N-representability conditions along a potential curve: starting from one C–C π bond and one N–N π bond of the cation C=C1N=[NH+]C1S

We compare three geometries.
A. The cation C₃H₅N₂S⁺ (SMILES C=C1N=[NH+]C1S, with its heavy atoms numbered from the left). Bond lengths in Å: C1–C2 1.33; N3–N4 1.27.
B. The cation C₃H₅N₂S⁺, with its C2–N3 bond stretched from 1.40 to 1.60 Å. Bond lengths in Å: C1–C2 1.31; N3–N4 1.25.
C. The cation C₃H₅N₂S⁺, with its C2–N3 bond stretched from 1.40 to 1.80 Å. Bond lengths in Å: C1–C2 1.29; N3–N4 1.24.

We keep 4 electrons in 4 atom-centred combinations of RHF/6-31G* orbitals, and freeze the other 48. They are 1 = p(C1), 2 = p(C2), 3 = p(N3), 4 = p(N4).

H = Σ h_pq E_pq + ½ Σ (pq|rs)(E_pq E_rs − δ_qr E_ps), where E_pq = a_p†a_q + b_p†b_q, and a and b annihilate up and down electrons. Our bounds are for this finite model, defined by these rounded integrals, with h_pq = h_qp, (pq|rs) = (qp|rs) = (rs|pq) and all others zero. All energies are in millihartree. H leaves out the nuclear repulsion and the frozen electrons' energy, which change with the geometry, so only the gaps can be compared between geometries. Each integral is given at A/B/C.
h11 = −1194/−1205/−1212, h22 = −1528/−1505/−1490, h33 = −1638/−1574/−1510, h44 = −1721/−1696/−1680, h12 = −143/−151/−158, h13 = 15/10/8, h14 = 1/−1/−2, h23 = −134/−91/−63, h24 = −14/−11/−8, h34 = −161/−167/−173
(11|11) = 618/618/619, (11|22) = 338/342/344, (11|33) = 202/191/181, (11|44) = 158/156/154, (22|22) = 633/629/630, (22|33) = 333/299/272, (22|44) = 252/245/238, (33|33) = 736/731/730, (33|44) = 369/374/377, (44|44) = 715/721/723
(12|12) = 6/6/6, (23|23) = 4/2/1, (34|34) = 6/6/6
(11|12) = −10/−9/−9, (11|13) = 1/0/−1, (11|14) = 4/2/1, (11|23) = −3/−3/−3, (11|24) = −3/−3/−2, (22|12) = −11/−11/−10, (22|13) = 1/1/0, (22|14) = −1/−1/0, (22|23) = −5/−5/−5, (22|24) = 1/−1/−2, (22|34) = 1/2/2, (33|12) = −4/−3/−2, (33|13) = 1/0/0, (33|23) = −8/−7/−6, (33|24) = 5/4/3, (33|34) = −10/−10/−10, (44|12) = −3/−3/−3, (44|13) = −1/−1/0, (44|14) = 6/4/3, (44|23) = 0/1/1, (44|24) = 4/1/0, (44|34) = −8/−9/−10
(12|24) = −1/0/0, (23|34) = 1/1/1

We want one set of conditions that bounds the energy E of the lowest singlet well at all three geometries. Which are needed where? The variational 2-RDM (two-electron reduced density matrix) lower bound, or bootstrap, is a semidefinite program. Its unknowns are the one- and two-body moments (expectation values), and it minimizes ⟨H⟩ under conditions that the true state meets. The moments that it finds, the minimizer, need not be those of any state. They can be taken real, and averaged over spin rotations. We start with the sum rules ⟨N⟩ = 4, ⟨E_pq N⟩ = 4⟨E_pq⟩ and ⟨S²⟩ = 0, and with ⟨O†O⟩ ≥ 0 for every O that removes two electrons (the P condition), adds two (Q) or moves one (G). At each step we try further conditions, going on to larger ones, up to a limit, if none gains much. We shortlist them by their results, and from that list keep the cheapest that lowers the largest gap at least nine tenths as much as the best.

For orbital 1, say, α1 = a1†a1, β1 = b1†b1, α1′ = 1 − α1, n1 = E11, q1 = n1 − 1, S1 is its spin, and s1 projects on single occupation. Numbers are computed in floating point unless they are called proved. Proved bounds are rounded outwards. Unproved energies and gains can be off by 1 in their last digit, as we round them so that they add up. Working uses the printed numbers, an expectation value given without working uses the unrounded moments, and a 0 may be a small number rounded.

The upper bounds come from trial states. Their main configurations are given as the number of electrons in each orbital, with their weights rounded down.
At A, the lowest singlet eigenvector is at −4916.194, with 1111 37.6%, 1102 16.8%, 0211 13.2%, 0202 7.6%, 2011 4.6%, 1012 3.3%.
At B, the lowest singlet eigenvector is at −4850.014, with 1111 41.3%, 1102 18.5%, 0211 14.1%, 0202 6.9%, 2011 6.0%, 1120 3.7%.
At C, the lowest singlet eigenvector is at −4818.038, with 1111 41.4%, 1102 20.3%, 0211 14.0%, 0202 7.1%, 2011 6.4%, 1120 3.7%.

Step 1. P, Q and G leave gaps of 2.270, 0.739 and 0.167.

We look at A. We show a few of the moments, rounded, in units of 10⁻⁴. We mostly pick ones that differ a lot from the trial state's, or that a test below depends on.
moment | meaning | trial state | minimizer
q1q3 | excess electrons in p(C1) times excess electrons in p(N3) | 302 | 384
q2q4 | excess electrons in p(C2) times excess electrons in p(N4) | 174 | 299
S1·S3 | spin correlation of p(C1) and p(N3) | 262 | 329
S1·S4 | spin correlation of p(C1) and p(N4) | −989 | −1063
S2·S3 | spin correlation of p(C2) and p(N3) | −907 | −1031
E32 | an electron from p(C2) to p(N3) | 3932 | 4006
E21² | a pair from p(C1) to p(C2) | 2445 | 2366
Against the trial state, the minimizer changes the terms of H that move no electrons by −4.63. Among the others, it saves most on moving an electron from p(C2) to p(N3) (−2.09).

To find the numbered tests, we scan thousands of simple inequalities at the minimizer, and pick a few that it breaks, favouring short ones with a large estimated gain.

Erdahl's T2 condition is ⟨O†O + OO†⟩ ≥ 0 for any sum O of products of a creator followed by two annihilators. The three-body terms cancel.
(1) This tests the amplitude for moving an electron from p(C2) to p(N4) with the T2 operators u = b3†a1a2, v = b4†a1a2 and w = b3†a1a4, writing (u,v) for ⟨u†v + vu†⟩.
(u,u) = ⟨α1α2β3′ + α1′α2′β3⟩ = ⟨¼ + ¼ q1q2 − ¼ q1q3 − ¼ q2q3 + ⅓ S1·S2 + ⅓ S1·S3 + ⅓ S2·S3⟩ = 332
(v,v) = ⟨α1α2β4′ + α1′α2′β4⟩ = ⟨¼ + ¼ q1q2 − ¼ q1q4 − ¼ q2q4 + ⅓ S1·S2 + ⅓ S1·S4 + ⅓ S2·S4⟩ = 353
(w,w) = ⟨α1β3′α4 + α1′β3α4′⟩ = ⟨¼ − ¼ q1q3 + ¼ q1q4 − ¼ q3q4 + ⅓ S1·S3 + ⅓ S1·S4 + ⅓ S3·S4⟩ = 1320
(u,v) = ⟨b4†b3 − b4†b3α1 − b4†b3α2⟩ = ⟨−⅙ E43 − ⅓ E43q1 − ⅓ E43q2 − ⅙ E13E41 − ⅙ E23E42⟩ = 275
(u,w) = ⟨a4†a2α1 − a4†a2β3⟩ = ⟨−⅙ E42 + ⅙ E42q1 − ⅓ E42q3 − ⅙ E12E41 − ⅙ E32E43⟩ = 560
(v,w) = ⟨−a4†b4†b3a2⟩ = ⟨−½ E42E43⟩ = 177
For O = 9u − 5v − 3w, (O,O) = 81(332) + 25(353) + 9(1320) − 90(275) − 54(560) + 30(177) = −2083, which is impossible. The trial state gives 533.

We look at B.
moment | meaning | trial state | minimizer
q2q4 | excess electrons in p(C2) times excess electrons in p(N4) | 258 | 375
S1·S3 | spin correlation of p(C1) and p(N3) | 159 | 243
S1·S4 | spin correlation of p(C1) and p(N4) | −402 | −506
S2·S3 | spin correlation of p(C2) and p(N3) | −354 | −480
E32 | an electron from p(C2) to p(N3) | 2291 | 2386
Against the trial state, the minimizer changes the terms of H that move no electrons by −1.52. Among the others, it saves most on moving an electron from p(C2) to p(N3) (−1.84).

(2) This tests the amplitude for moving an electron from p(C2) to p(N4) with the T2 operators u = b4†a1a2, v = b3†a1a2 and w = b3†a1a3.
(u,u) = ⟨α1α2β4′ + α1′α2′β4⟩ = ⟨¼ + ¼ q1q2 − ¼ q1q4 − ¼ q2q4 + ⅓ S1·S2 + ⅓ S1·S4 + ⅓ S2·S4⟩ = 122
(v,v) = ⟨α1α2β3′ + α1′α2′β3⟩ = ⟨¼ + ¼ q1q2 − ¼ q1q3 − ¼ q2q3 + ⅓ S1·S2 + ⅓ S1·S3 + ⅓ S2·S3⟩ = 125
(w,w) = ⟨α1α3β3′ + α1′α3′β3⟩ = ⟨½ s3 + ⅔ S1·S3⟩ = 3365
(u,v) = ⟨b4†b3 − b4†b3α1 − b4†b3α2⟩ = ⟨−⅙ E43 − ⅓ E43q1 − ⅓ E43q2 − ⅙ E13E41 − ⅙ E23E42⟩ = 85
(u,w) = ⟨−a3†b4†b3a2⟩ = ⟨−⅙ E42 − ⅙ E42q3 − ⅓ E32E43⟩ = −599
(v,w) = ⟨a3†a2α1 − a3†a2β3⟩ = ⟨⅙ E32 − ½ E32n3 + ⅙ E32q1 − ⅙ E12E31⟩ = −146
For O = 7u − 3v + w, (O,O) = 49(122) + 9(125) + 3365 − 42(85) + 14(−599) − 6(−146) = −612, which is impossible. The trial state gives 190.

We look at C. The unit is now 10⁻⁵.
moment | meaning | trial state | minimizer
q2q4 | excess electrons in p(C2) times excess electrons in p(N4) | 2991 | 3513
S1·S3 | spin correlation of p(C1) and p(N3) | 771 | 1267
S1·S4 | spin correlation of p(C1) and p(N4) | −1679 | −2240
S2·S3 | spin correlation of p(C2) and p(N3) | −1432 | −2076
E32 | an electron from p(C2) to p(N3) | 14028 | 14413
Against the trial state, the minimizer changes the terms of H that move no electrons by −0.386. Among the others, it saves most on moving an electron from p(C2) to p(N3) (−0.524).

(3) This tests the amplitude for moving an electron from p(C2) to p(N4) with the T2 operators u = b4†a1a2, v = b3†a1a2 and w = b3†a1a3.
(u,u) = ⟨α1α2β4′ + α1′α2′β4⟩ = ⟨¼ + ¼ q1q2 − ¼ q1q4 − ¼ q2q4 + ⅓ S1·S2 + ⅓ S1·S4 + ⅓ S2·S4⟩ = 446
(v,v) = ⟨α1α2β3′ + α1′α2′β3⟩ = ⟨¼ + ¼ q1q2 − ¼ q1q3 − ¼ q2q3 + ⅓ S1·S2 + ⅓ S1·S3 + ⅓ S2·S3⟩ = 498
(w,w) = ⟨α1α3β3′ + α1′α3′β3⟩ = ⟨½ s3 + ⅔ S1·S3⟩ = 32279
(u,v) = ⟨b4†b3 − b4†b3α1 − b4†b3α2⟩ = ⟨−⅙ E43 − ⅓ E43q1 − ⅓ E43q2 − ⅙ E13E41 − ⅙ E23E42⟩ = 234
(u,w) = ⟨−a3†b4†b3a2⟩ = ⟨−⅙ E42 − ⅙ E42q3 − ⅓ E32E43⟩ = −3647
(v,w) = ⟨a3†a2α1 − a3†a2β3⟩ = ⟨⅙ E32 − ½ E32n3 + ⅙ E32q1 − ⅙ E12E31⟩ = −393
For O = 9u − 3v + w, (O,O) = 81(446) + 9(498) + 32279 − 54(234) + 18(−3647) − 6(−393) = −3037, which is impossible. The trial state gives 606. Mixing in 3037/3643 ≈ 83% of the trial state would repair it, so alone it can close at most that much of the gap.

Braces limit O to some orbitals. Three sets in braces give the orbitals for each of O's three factors. We can ask that a few orbitals have a positive reduced density matrix, with only the electron numbers and spins that the other orbitals can complete. Its higher moments are new unknowns, shared with any other condition on those orbitals.
A condition's cost is its number of Lagrange multipliers: one for an equation or inequality, and r(r + 1)/2 for each spin block with r rows, which makes 424 for P, Q and G. Its gain is the rise in the bound when we add it and solve again.
To search for good orbitals for a type of condition, we estimate the gains of many choices at one geometry, solve with up to three of the most promising, and list the best at that geometry. Other candidates may just take the orbitals of a numbered test. In all we solve with 12 conditions, and list 8.
condition | cost | gain at A | gain at B | gain at C | largest gap
(3) alone | 1 | 0.000 | 0.004 | 0.069 | 2.270
(1) with any coefficients | 6 | 0.565 | 0.100 | 0.014 | 1.705
density matrix of {1,2} | 15 | 0.187 | 0.099 | 0.024 | 2.083
(2) for every choice of orbitals | 24 | 0.000 | 0.285 | 0.000 | 2.270
(3) for every choice of orbitals | 24 | 0.000 | 0.004 | 0.069 | 2.270
T2 on {1,2} | 39 | 0.000 | 0.000 | 0.000 | 2.270
T2 on {1,2}†{3}{2,4} | 46 | 0.181 | 0.002 | 0.000 | 2.089
T2 on {3,4}†{1}{2,3} | 46 | 0.193 | 0.306 | 0.083 | 2.077
We keep (1) with any coefficients, and the gaps become 1.705, 0.639 and 0.153.

Step 2. The largest gap is at A. The unit is now 10⁻⁴.
moment | meaning | trial state | minimizer
S1·S3 | spin correlation of p(C1) and p(N3) | 262 | 345
S1·S4 | spin correlation of p(C1) and p(N4) | −989 | −1085
S2·S3 | spin correlation of p(C2) and p(N3) | −907 | −1016
E32 | an electron from p(C2) to p(N3) | 3932 | 4003
E41 | an electron from p(C1) to p(N4) | −2967 | −3030

(4) This tests the amplitude for moving two electrons from p(C2) to p(C1) and p(N3) with the T2 operators u = b1†a1a2, v = b2†a1a3 and w = b3†a2a3.
(u,u) = ⟨α1β1′α2 + α1′β1α2′⟩ = ⟨½ s1 + ⅔ S1·S2⟩ = 493
(v,v) = ⟨α1β2′α3 + α1′β2α3′⟩ = ⟨¼ − ¼ q1q2 + ¼ q1q3 − ¼ q2q3 + ⅓ S1·S2 + ⅓ S1·S3 + ⅓ S2·S3⟩ = 1934
(w,w) = ⟨α2α3β3′ + α2′α3′β3⟩ = ⟨½ s3 + ⅔ S2·S3⟩ = 2466
(u,v) = ⟨−a3†b1†b2a2⟩ = ⟨−½ E12E32⟩ = −825
(u,w) = ⟨a1†b3†b1a3⟩ = ⟨−⅔ S1·S3⟩ = −230
(v,w) = ⟨−a1†b3†b2a2⟩ = ⟨−½ E12E32⟩ = −825
For O = 11u + 6v + 3w, (O,O) = 121(493) + 36(1934) + 9(2466) + 132(−825) + 66(−230) + 36(−825) = −2309, which is impossible. The trial state gives 831. So alone it can close at most 2309/3140 ≈ 74% of the gap.

T1 is like T2, but for products of three annihilators. T2′ extends T2 by letting each of its two squares add its own single annihilators, on any of the same orbitals, to O.
We solve with 15 conditions, and list 7.
condition | cost | gain at A | gain at B | gain at C | largest gap
(4) alone | 1 | 0.105 | 0.000 | 0.000 | 1.600
(4) with any coefficients | 6 | 0.107 | 0.041 | 0.000 | 1.598
density matrix of {1,2} | 15 | 0.020 | 0.042 | 0.011 | 1.685
T1 on {2,3,4} | 37 | 0.515 | 0.327 | 0.085 | 1.190
density matrix of {2,3,4} | 78 | 1.434 | 0.554 | 0.130 | 0.271
T2 on {1,2,3}†{4}{1,3} | 99 | 0.302 | 0.226 | 0.063 | 1.403
T2′ on {3,4}†{3}{2,4} | 115 | 0.089 | 0.054 | 0.001 | 1.616
We keep the density matrix of {2,3,4}, and the gaps become 0.271, 0.085 and 0.023.

The non-parallelity error, the largest gap less the smallest, has gone from 2.103 to 0.248. For comparison, P, Q and G would leave 0.021, 0.004 and 0.001 with all of T1 at a cost of 220, or 0.000, 0.000 and 0.000 with all of T2′ at a cost of 2928.

For the conditions that we kept, the Lagrange multipliers write H as a constant plus terms with nonnegative expectation values (a sum-of-squares certificate, too long to print). Rounding them and the trial states, checking in exact arithmetic and rounding the result outwards proves −4916.465 ≤ E(A) ≤ −4916.193, −4850.099 ≤ E(B) ≤ −4850.013 and −4818.061 ≤ E(C) ≤ −4818.037.
Evaluating the certificate in the trial state shows where the remaining gap at A is, rounded so as to add up: 0.032 in P, 0.022 in Q, 0.190 in G and 0.027 in the density matrix of {2,3,4}. The other condition has under 0.001.